Temple's bound by hand for the lowest Pᵉ level of (K⁻, π⁻, ⁷Li)

Particle 1 is a kaon of mass 3.537, 2 is a pion of mass 1, and 3 is a ⁷Li nucleus of mass 46.81, idealized as nonrelativistic point charges in continuous space. With ħ, e and the pion's mass set to 1,
H = p₁²/7.074 + p₂²/2 + p₃²/93.62 − 3/r₁ − 3/r₂ + 1/r₁₂,
where r₁ and r₂ are measured from particle 3 and p₃ = −p₁ − p₂.
The Pᵉ sector has L = 1 and even parity. It has no s orbitals, so its continuum starts at E∞ = −3.69958172…, the 2p energy of (K⁻, ⁷Li), whose reduced mass is about 3.289. Enclose its lowest level E₁ with a single exponential, relative to the binding energy B = E∞ − E₁.

Bounds are rounded outwards (lower ones down, upper ones up). Gaps and the final percentages come from the printed numbers.

Removing the recoil. Particle 3's kinetic energy and a share of particle 1's attraction form a hydrogenic problem, with no s wave in this sector, so p₃²/93.62 − 0.211/r₁ ≥ −46.81 × 0.211²/8. That leaves an atom with a fixed centre:
H ≥ H′ = p₁²/7.074 + p₂²/2 − 2.789/r₁ − 3/r₂ + 1/r₁₂ − 0.260503…

The next level. Removing the positive term 1/r₁₂ lowers the first levels to −4.82458… (2p2p), −4.19958… (2p3p), −3.98083… (2p4p) and −3.87958… (2p5p). On 2p2p, 2p3p and 2p4p, r₁₂ has the matrix D ≈ [1.7546, −0.56935, −0.23537; −0.56935, 4.2065, −1.2420; −0.23537, −1.2420, 7.6892], and by Cauchy–Schwarz 1/r₁₂ is at least the operator that is D⁻¹ on them and 0 elsewhere (Bazley's projection). Adding D⁻¹ to their energies gives [−4.22046, 0.09160, 0.03329; 0.09160, −3.93606, 0.04537; 0.03329, 0.04537, −3.84243], with eigenvalues −4.2483, −3.9380 and −3.8126. 2p5p and the higher states stay put, so, rounding down, E₂ ≥ −3.939. With no level in between, (H − E₁)(H + 3.939) ≥ 0, which is Temple's E₁ ≥ ⟨H⟩ − σ²/(−3.939 − ⟨H⟩) for a state with ⟨H⟩ < −3.939 and variance σ².

An uncorrelated function. Take φ = A exp(−4.93r₁ − r₂), with wⱼ = xⱼ + iyⱼ, A = w₁z₂ − z₁w₂ and θᵢ the angle at particle i:
Hφ/φ ≈ −4.206101 − 0.00168808/r₁ − 0.957274/r₂ + 1/r₁₂ − 0.105319 cos θ₃.
Here ⟨1/r₁⟩ = 2.465, ⟨1/r₂⟩ = 0.5, ⟨1/r₁₂⟩ ≈ 0.482131 and ⟨cos θ₃⟩ = 0, so ⟨H⟩ ≈ −4.206101 − 0.004161 − 0.478637 + 0.482131 = −4.206768, which rounds up to −4.20676. Also ⟨1/r₁₂²⟩ ≈ 0.302774, ⟨1/r₁²⟩ ≈ 8.10163, ⟨1/(r₁r₁₂)⟩ ≈ 1.20225, ⟨1/r₂²⟩ = 1/3, ⟨1/(r₂r₁₂)⟩ ≈ 0.309090, ⟨cos² θ₃⟩ = 0.2 and ⟨cos θ₃/r₁₂⟩ ≈ 0.0275961. The covariances of 1/r₁, 1/r₂, 1/r₁₂ and cos θ₃ are
[2.025, 0, 0.01380, 0; 0, 0.08333, 0.06802, 0; 0.01380, 0.06802, 0.07032, 0.02760; 0, 0, 0.02760, 0.2000].
Weighted by the coefficients in Hφ/φ, the diagonal gives 0.000006 + 0.07636 + 0.07032 + 0.00222 and the cross terms −0.13609, so σ² ≈ 0.01282. Subtracting 0.01282/0.26776 gives −4.2547 ≤ E₁ ≤ −4.20676.

A correlated function. Take φ = A exp(−4.93r₁ − 1.1r₂ + 0.05r₁₂):
Hφ/φ ≈ −4.3149474 − 0.001688078/r₁ − 0.7530015/r₂ + 0.8717275/r₁₂ + 0.06969183 cos θ₁ + 0.055 cos θ₂ − 0.1158513 cos θ₃.
Here ⟨1/r₁⟩ ≈ 2.459640, ⟨1/r₂⟩ ≈ 0.5259760, ⟨1/r₁₂⟩ ≈ 0.5035284, ⟨cos θ₁⟩ ≈ 0.2144132, ⟨cos θ₂⟩ ≈ 0.9609608 and ⟨cos θ₃⟩ ≈ −0.009746052, so ⟨H⟩ ≈ −4.3149474 − 0.0041521 − 0.3960607 + 0.4389396 + 0.0149428 + 0.0528528 + 0.0011291 = −4.2072959, which rounds up to −4.20729. The covariances of 1/r₁, 1/r₂, 1/r₁₂, cos θ₁, cos θ₂ and cos θ₃ are
[2.01997, −7.48272e-4, 0.0164620, −0.100793, 0.0299309, 0.00458151; −7.48272e-4, 0.0926771, 0.0737796, 0.0299309, −0.0138059, 1.40019e-4; 0.0164620, 0.0737796, 0.0758059, −0.00264940, −0.0118741, 0.0299309; −0.100793, 0.0299309, −0.00264940, 0.192015, −0.00481708, −0.183261; 0.0299309, −0.0138059, −0.0118741, −0.00481708, 0.00530691, −0.00560077; 0.00458151, 1.40019e-4, 0.0299309, −0.183261, −0.00560077, 0.199664].
Weighted by the coefficients in Hφ/φ, the diagonal gives 0.0000058 + 0.0525490 + 0.0576056 + 0.0009326 + 0.0000161 + 0.0026798 and the cross terms −0.1033758, so σ² ≈ 0.010413. Subtracting 0.010413/0.26829 gives −4.2462 ≤ E₁ ≤ −4.20729.

For scale, a separate calculation with 91 Hylleraas terms gives −4.208983 ≤ E₁ ≤ −4.208966, whose upper end gives B ≈ 0.509. These are several choices of exp(−αr₁ − βr₂ + γr₁₂), some tuned on a coarse grid:
choice | α, β, γ | E₁ ≤ | σ² | E₁ ≥ | gap/B
hydrogenic | 4.9327…, 1.4686…, 0 | −4.1174 | 0.1219 | −4.801 | 1.3
tuned for ⟨H⟩ at γ = 0 | 4.93, 1, 0 | −4.20676 | 0.01282 | −4.2547 | 0.094
tuned for Temple at γ = 0 | 4.93, 1, 0 | −4.20676 | 0.01282 | −4.2547 | 0.094
tuned for ⟨H⟩ | 4.93, 1.1, 0.05 | −4.20729 | 0.010413 | −4.2462 | 0.076
tuned for Temple | 4.93, 1.1, 0.05 | −4.20729 | 0.010413 | −4.2462 | 0.076
exact cusps | 4.9327…, 1.4686…, 0.3897… | −4.1829 | 0.0885 | −4.546 | 0.71

One more term, ψ = (1 + t f) A exp(−4.93r₁ − 1.1r₂ + 0.05r₁₂), with t chosen for the lower bound:
f | t | E₁ ≤ | σ² | E₁ ≥ | gap/B
r₁₂² | −0.0043 | −4.2066 | 0.01023 | −4.2449 | 0.075
r₁r₂ cos θ₃ | 0.018 | −4.20761 | 0.009131 | −4.2417 | 0.067
r₂² | 0.04 | −4.1986 | 0.0107 | −4.2399 | 0.081
The table leaves out f = r₁₂, (r₁ − r₂)², r₁r₂, r₁, r₂ and (r₁₂ − r₂), each of which removes under 3% of the lower bound's error. For f = r₂², in Lehmann's form, E₁ ≥ −3.939 + ‖(H + 3.939)ψ‖²/⟨ψ|H + 3.939|ψ⟩ ≈ −3.939 − (0.082396 + 1.0495t + 4.3287t²)/(0.26830 + 3.7709t + 10.857t²), which at t = 0.04 is at least −4.2399.

Measured from −4.208966, that function's upper bound is 2.0% of B higher and its lower bound 6.1% lower, against 120% without repulsion. Bazley's small matrix itself gives E₁ ≥ −4.249, which is 7.9% lower.